54 particles with the Riesz repulsion 1/r⁶ in a periodic 3D cell

54 identical classical particles lie in a periodic cell of volume 54, which is the primitive cell of a bcc lattice. They and their images interact by v(r) = 1/r⁶. Enclose e₀, the least value of the energy per particle e.

Bounds are rounded outwards (lower ones down, upper ones up). Gaps come from the printed bounds.

The edges are 4.124, 4.124, 4.124, and the wave exp(2πik·x) with indices (n₁ n₂ n₃) has k² = q/11.339, where q = n₁² + n₂² + n₃² + n₁n₂ + n₁n₃ + n₂n₃. Take Ewald's split v = s + w with s = ∫ exp(−τr²) τ² dτ/Γ(3) over τ > π, and let a hat denote the Fourier transform. Then e = b + ½ Σ s(r) + ½ Σ m ŵ(k). The first sum is over a particle's partners and images, averaged over particles, and the second over k ≠ 0, with m = |Σ exp(2πik·x)|²/2916. The constant is b = [ŵ(0) − w(0)]/2 = 2.5839. Both sums are nonnegative, so e₀ ≥ 2.58.

A Bravais lattice fits if its reciprocal basis has integer indices with determinant ±54. The best found are:
basis | q | first three r (partners) | ½ Σ s | ½ Σ m ŵ | e, at most
(3 −2 −3) (1 3 0) (1 −4 3) | 13, 13, 13 | 1.039 (4), 1.143 (2), 1.166 (4) | 0.837 | 0.311 | 3.732
(2 −4 2) (1 3 0) (3 2 −4) | 12, 13, 15 | 1.009 (2), 1.09 (2), 1.098 (2) | 0.849 | 0.313 | 3.746
(2 2 −4) (1 0 3) (4 −3 0) | 12, 13, 13 | 1.009 (2), 1.091 (2), 1.098 (2) | 0.868 | 0.321 | 3.773
(1 2 −4) (2 2 0) (4 −3 1) | 11, 12, 15 | 1.009 (2), 1.076 (2), 1.098 (2) | 0.9104 | 0.3398 | 3.835
The best of 304 numerical descents is lower by 0.037. A particle's nearest partners average 10.5 at 1.02–1.19, 0.3 at 1.20–1.23, 0.78 at 1.24–1.29, 0.15 at 1.30, 0.3 at 1.32–1.33 and 0.37 at 1.35–1.37, and its verified energy gives e₀ ≤ 3.695.

Following Delsarte and Yudin, move a function g(x) = Σ g_k cos(2πk·x)/54 from the first sum to the second. Both stay nonnegative if g lies below s summed over images and g_k ≥ −ŵ(k), and the bound rises by [g₀ − g(0)]/2. Linear programs find g, and Taylor bounds on boxes prove the inequality. Gaps are relative to the 1.11 between b and the upper bound. Unused waves have g_k = 0, so their ½ Σ m ŵ is dropped, which is listed for the best trial on the same scale. The relaxed (dual) optimum can give an unused wave an impossible m ≤ −0.002, and the first with k² < 5.5 is named.
q up to | waves | lower bound | gap | dropped | violated | seconds
4 | 54 | 2.66 | 93% | 28% | m(2 1 −1) = −0.28 | 0.2
8 | 140 | 3.072 | 56% | 28% | m(3 0 0) = −0.27 | 0.5
13 | 320 | 3.255 | 40% | 8.4% | m(3 3 −3) = −0.054 | 1.1
27 | 886 | 3.548 | 13% | under 0.1% | m(6 0 −2) = −0.099 | 2.6
41 | 1552 | 3.564 | 12% | under 0.1% | m(7 1 −3) = −0.034 | 11
55 | 2490 | 3.564 | 12% | under 0.1% | m(9 −2 −2) = −0.060 | 13
So 3.564 ≤ e₀ ≤ 3.695.

Some waves of the best certificate, with m averaged over those related by symmetry (uncertified; 0 means zero within the solvers' tolerance):
indices | number | q | k | ŵ | ŵ + g_k | m, relaxed | m, trial
(1 0 0) | 12 | 1 | 0.297 | 5.93 | 8.71 | 0 | 5×10⁻⁶
(1 1 −1) | 6 | 2 | 0.420 | 3.78 | 5.72 | 0 | 3×10⁻⁹
(2 0 −1) | 24 | 3 | 0.514 | 2.50 | 3.82 | 0 | 2×10⁻⁶
(3 −1 −1) | 8 | 6 | 0.727 | 0.801 | 1.09 | 0 | 1×10⁻⁷
(3 0 −1) | 48 | 7 | 0.786 | 0.561 | 0.679 | 0 | 4×10⁻⁶
(2 2 −2) | 6 | 8 | 0.840 | 0.395 | 0.406 | 0 | 0
(3 0 0) | 12 | 9 | 0.891 | 0.280 | 0.225 | 0 | 5×10⁻⁵
(3 1 −2) | 24 | 9 | 0.891 | 0.280 | 0.235 | 0 | 7×10⁻⁵
(3 1 −1) | 24 | 10 | 0.939 | 0.199 | 0.125 | 0 | 0.0020
(4 −1 −1) | 24 | 11 | 0.985 | 0.142 | 0.055 | 0 | 0.0022
(4 0 −2) | 24 | 12 | 1.029 | 0.102 | 0.021 | 0 | 0.0046
(3 2 −2) | 24 | 13 | 1.071 | 0.0734 | 0.0016 | 0 | 0.033
(4 0 −1) | 48 | 13 | 1.071 | 0.0734 | 0 | 0.060 | 0.096
(4 1 −2) | 48 | 15 | 1.150 | 0.0383 | 0 | 0.14 | 0.060
(4 0 0) | 12 | 16 | 1.188 | 0.0278 | 0 | 0.21 | 0.047
(4 1 −1) | 24 | 17 | 1.224 | 0.0202 | 0.0036 | 0 | 0.038
(5 −1 −2) | 24 | 17 | 1.224 | 0.0202 | 0 | 0.060 | 2×10⁻⁵
(3 3 −3) | 6 | 18 | 1.260 | 0.0147 | 0 | 0.060 | 0.091
(5 −1 −1) | 24 | 18 | 1.260 | 0.0147 | 0.0068 | 0 | 0.071
(4 2 −3) | 24 | 19 | 1.294 | 0.0107 | 0.0076 | 0 | 0.0034
(5 0 −1) | 48 | 21 | 1.361 | 0.00572 | 0.020 | 0 | 0.018
Over all waves, and from unrounded values, the trial's ½ Σ (ŵ + g_k) m is 28% of the gap, with 7% from (5 0 −1), and its pairs' s − g is the rest.

The infinite fcc crystal has e = 3.613. That lies within the enclosure, so no frustration is proved.